Bounds on ground-state correlations in the Hubbard model on a chain with hexagons and four sites per cell at n = 1

Spin-½ electrons move on an infinite one-dimensional lattice with sites A, B, C and D in each cell. Each cell's bonds, with the far end's cell offset in brackets, are of three types:
  α: A–D, B–C
  β: C–D, A–B(1)
  γ: B–C(1), D–A(1)
Each site has three bonds.

  H = −Σ_bonds t T_ij + Σ_sites (U/2) q_i²,

with T_ij = Σ_σ (c†_iσ c_jσ + h.c.) and q_i = n_i − 1. Here t = 1 and U = 8. There is n = 1 electron per site, and e is the ground-state energy per site. What can be proved about ⟨q(B0)²⟩ and ⟨T(B0,C1)⟩ and about other local means, in any ground state averaged over the translations and point symmetries of H? Sites are named by position, so B1 is site B of cell 1.

Bounds and proved ranges are rounded outwards (lower ends down, upper ends up). Percentages and ratios come from the printed numbers.

Averaging also over spin rotations and the particle–hole symmetry changes none of the means bounded here. The state's expectation values (moments) have the given density, and obey four more kinds of constraint. Minimizing and maximizing a mean over all symmetric moments that do so is a semidefinite program, whose dual certifies the range.

Positivity: ⟨O†O⟩ ≥ 0 for every O on one bond, and for all linear combinations of the following. Operators are taken from windows: those of radius 0 to 4, counted in bonds, around the sites B0 C1 hold 2, 6, 14, 20 and 26 sites. The largest supplies c_i; b_i. That of radius 1 supplies S_i; {n_i, n_i²}; c_i c_i; c†_i c_j; c_i c_j; q_i c_j; S_i c_j; c†_i c_j c_j; S_i S_j; S_i c_l; S_i b_j. Here a pair i, j is a bond; l is two bonds from i; b_iσ = (2n_i,−σ − 1)c_iσ; S is the spin. Adjoints and all spin components are included. Positivity is also imposed for all O on the sites A0 C0 D0, A0 D0 A1 and A0 B1 C2. These involve 827 moments and give e ≥ −0.4995.

Energy: a ground state lies below every trial state. Uncorrelated sites, filled at random so as to minimize just the on-site terms, have energy 0. A Hartree–Fock state (local spins up to 0.45, hardly any net spin) gives e ≤ −0.3642. Matrix-product states of bond dimension 16, 40 and 100 give e ≤ −0.3850, −0.4303 and −0.4419. So the moments' energy is held below −0.4419.

Stationarity: ⟨[H, O]⟩ = 0 for every number-conserving O. A search among O of low degree gave 32 independent equations with no new moments, raising the bound to −0.4991. Examples follow. We write P_ij = c†_i↑ c†_i↓ c_j↓ c_j↑ + h.c., X_ij = Σ_σ (c†_iσ c_jσ + h.c.)(n_i,−σ − ½), Y_ij = Σ_σ (c†_iσ c_jσ + h.c.)(n_i,−σ − n_j,−σ)², S_ij = ½ c†_i σ c_j + h.c. (σ being the Pauli matrices) and R_kij = c†_k↑ c†_k↓ (c_i↓ c_j↑ + c_j↓ c_i↑) + h.c.
O = Σ_σ (n_i,−σ − ½) c†_iσ c_jσ − h.c., with i = C1, j = B0, gives after merging equivalent terms
  −1 + 2⟨q(B0)²⟩ + ⟨X(B0,B1)⟩ − ⟨q(B0) q(C1)⟩ + 4⟨S(B0)·S(C1)⟩ + 2⟨P(B0,C1)⟩ + 4⟨Y(B0,C1)⟩ + ⟨X(B0,D1)⟩ − 0.5⟨q(C1) T(B0,B1)⟩ + 2⟨S(C1)·S(B0,B1)⟩ + ⟨R(C1,B0,B1)⟩ − 0.5⟨q(C1) T(B0,D1)⟩ + 2⟨S(C1)·S(B0,D1)⟩ + ⟨R(C1,B0,D1)⟩ = 0.
From the best trial state's unrounded means these terms are about −1.00000, 0.20600, 0.02516, 0.02590, −1.00984, 0.05180, 1.75308, 0.02278, 0.03084, −0.15632, 0.06167, 0.02771, −0.13084 and 0.05541, with sum −0.03665. Without stationarity, the moments found at the lowest and highest ⟨q(B0)²⟩ make it −0.92 and 0.83.
O = Σ_σ (n_i,−σ − ½) c†_iσ c_jσ − h.c., with i = D0, j = A0, gives after merging equivalent terms
  −1 + 2⟨q(A0)²⟩ + ⟨X(A0,C0)⟩ − ⟨q(A0) q(D0)⟩ + 4⟨S(A0)·S(D0)⟩ + 2⟨P(A0,D0)⟩ + 4⟨Y(A0,D0)⟩ + ⟨X(A0,A1)⟩ − 0.5⟨q(D0) T(A0,C0)⟩ + 2⟨S(D0)·S(A0,C0)⟩ + ⟨R(D0,A0,C0)⟩ − 0.5⟨q(D0) T(A0,A1)⟩ + 2⟨S(D0)·S(A0,A1)⟩ + ⟨R(D0,A0,A1)⟩ = 0.
From the best trial state's unrounded means these terms are about −1.0000, 0.2060, 0.0137, 0.0346, −1.4471, 0.0691, 2.2526, 0.0130, 0.0339, −0.1826, 0.0678, 0.0308, −0.1563 and 0.0617, with sum −0.0028. Without stationarity, the moments found at the lowest and highest ⟨q(B0)²⟩ make it −0.92 and 0.82.
O = Σ_σ (n_i,−σ − ½) c†_iσ c_jσ − h.c., with i = D0, j = C0, gives after merging equivalent terms
  −1 + 2⟨q(A0)²⟩ + ⟨X(C0,A0)⟩ − ⟨q(C0) q(D0)⟩ + 4⟨S(C0)·S(D0)⟩ + 2⟨P(C0,D0)⟩ + 4⟨Y(C0,D0)⟩ + ⟨X(C0,A1)⟩ − 0.5⟨q(D0) T(A0,C0)⟩ + 2⟨S(D0)·S(A0,C0)⟩ + ⟨R(D0,A0,C0)⟩ − 0.5⟨q(D0) T(C0,A1)⟩ + 2⟨S(D0)·S(C0,A1)⟩ + ⟨R(D0,C0,A1)⟩ = 0.
From the best trial state's unrounded means these terms are about −1.00000, 0.20600, 0.02011, 0.03047, −1.24632, 0.06094, 2.01724, 0.01701, 0.03392, −0.18262, 0.06784, 0.02771, −0.13084 and 0.05541, with sum −0.02313. Without stationarity, the moments found at the lowest and highest ⟨q(B0)²⟩ make it −0.92 and 0.80.

Stability: the state is a ground state of H − μN for some chemical potential μ, so ⟨O†[H − μN, O]⟩ ≥ 0. This is imposed for linear combinations of one-site operators from the window of radius 1. Particle–hole symmetry allows μ = 0, so they may add or remove particles. For Hermitian O it is the sum rule ⟨[O, [H, O]]⟩ ≥ 0:
  O = q(B1) gives ⟨T(B1,C1)⟩ + ⟨T(B1,C2)⟩ + ⟨T(A0,B1)⟩ ≥ 0.

The table has the proved ranges as constraints are added, and then as some are weakened again.
constraints | ⟨q(B0)²⟩ | ⟨T(B0,C1)⟩ | seconds
single bonds and energy | 0.006 to 0.619 | −0.774 to 2.000 | 0.1
positivity and energy | 0.051 to 0.195 | 0.224 to 1.060 | 3
+ stationarity | 0.082 to 0.164 | 0.273 to 0.906 | 3
+ stability | 0.082 to 0.164 | 0.273 to 0.906 | 3
all four, with the mean-field ceiling −0.3642 | 0.063 to 0.204 | 0.059 to 0.997 | 3
no energy ceiling | 0.000 to 0.247 | −0.121 to 1.042 | 3
no energy ceiling and no stability | 0.000 to 1.000 | −1.164 to 1.159 | 2
For ⟨q(B0)²⟩, stationarity narrows the range by 43%. With no ceiling it is 3.0 times as wide, and there stability cuts 75% of the range. For ⟨T(B0,C1)⟩, stationarity narrows the range by 24%. With no ceiling it is 1.8 times as wide, and there stability cuts 50% of the range.

With all constraints, the proved ranges are these, beside uncertified values.
mean | bonds apart | proved range | best trial state | mean field
⟨q(B0)²⟩ | 0 | 0.082 to 0.164 | 0.103 | 0.086
⟨T(B0,C1)⟩ | 1 | 0.273 to 0.906 | 0.504 | 0.472
⟨T(C0,D0)⟩ | 1 | 0.277 to 0.906 | 0.572 | 0.472
⟨T(B0,C0)⟩ | 1 | 0.276 to 0.915 | 0.632 | 0.473
⟨S(C0)·S(D0)⟩ | 1 | −0.604 to 0.057 | −0.312 | −0.228
⟨S(B0)·S(C1)⟩ | 1 | −0.610 to 0.037 | −0.252 | −0.228
⟨S(B0)·S(C0)⟩ | 1 | −0.602 to 0.057 | −0.362 | −0.228
⟨S(B0)·S(D0)⟩ | 2 | −0.408 to 0.217 | 0.150 | 0.207
⟨S(B0)·S(B1)⟩ | 2 | −0.317 to 0.217 | 0.132 | 0.207
⟨q(C0) q(D0)⟩ | 1 | −0.071 to 0.008 | −0.030 | −0.028
⟨q(B0) q(C1)⟩ | 1 | −0.072 to 0.010 | −0.026 | −0.028
⟨q(B0) q(C0)⟩ | 1 | −0.072 to 0.007 | −0.035 | −0.028
⟨q(B0) q(D0)⟩ | 2 | −0.099 to 0.092 | −0.002 | −0.0003
⟨q(B0) q(B1)⟩ | 2 | −0.058 to 0.055 | −0.002 | −0.0003
⟨P(B0,C0)⟩ | 1 | −0.002 to 0.066 | 0.035 | 0.028

The sign of the spin correlation is left open for ⟨S(C0)·S(D0)⟩, ⟨S(B0)·S(C1)⟩, ⟨S(B0)·S(C0)⟩, ⟨S(B0)·S(D0)⟩ and ⟨S(B0)·S(B1)⟩. The ranges exclude none of the mean-field values. The energy itself is known to 13% of the 0.4419 gained over the uncorrelated sites: −0.4991 ≤ e ≤ −0.4419.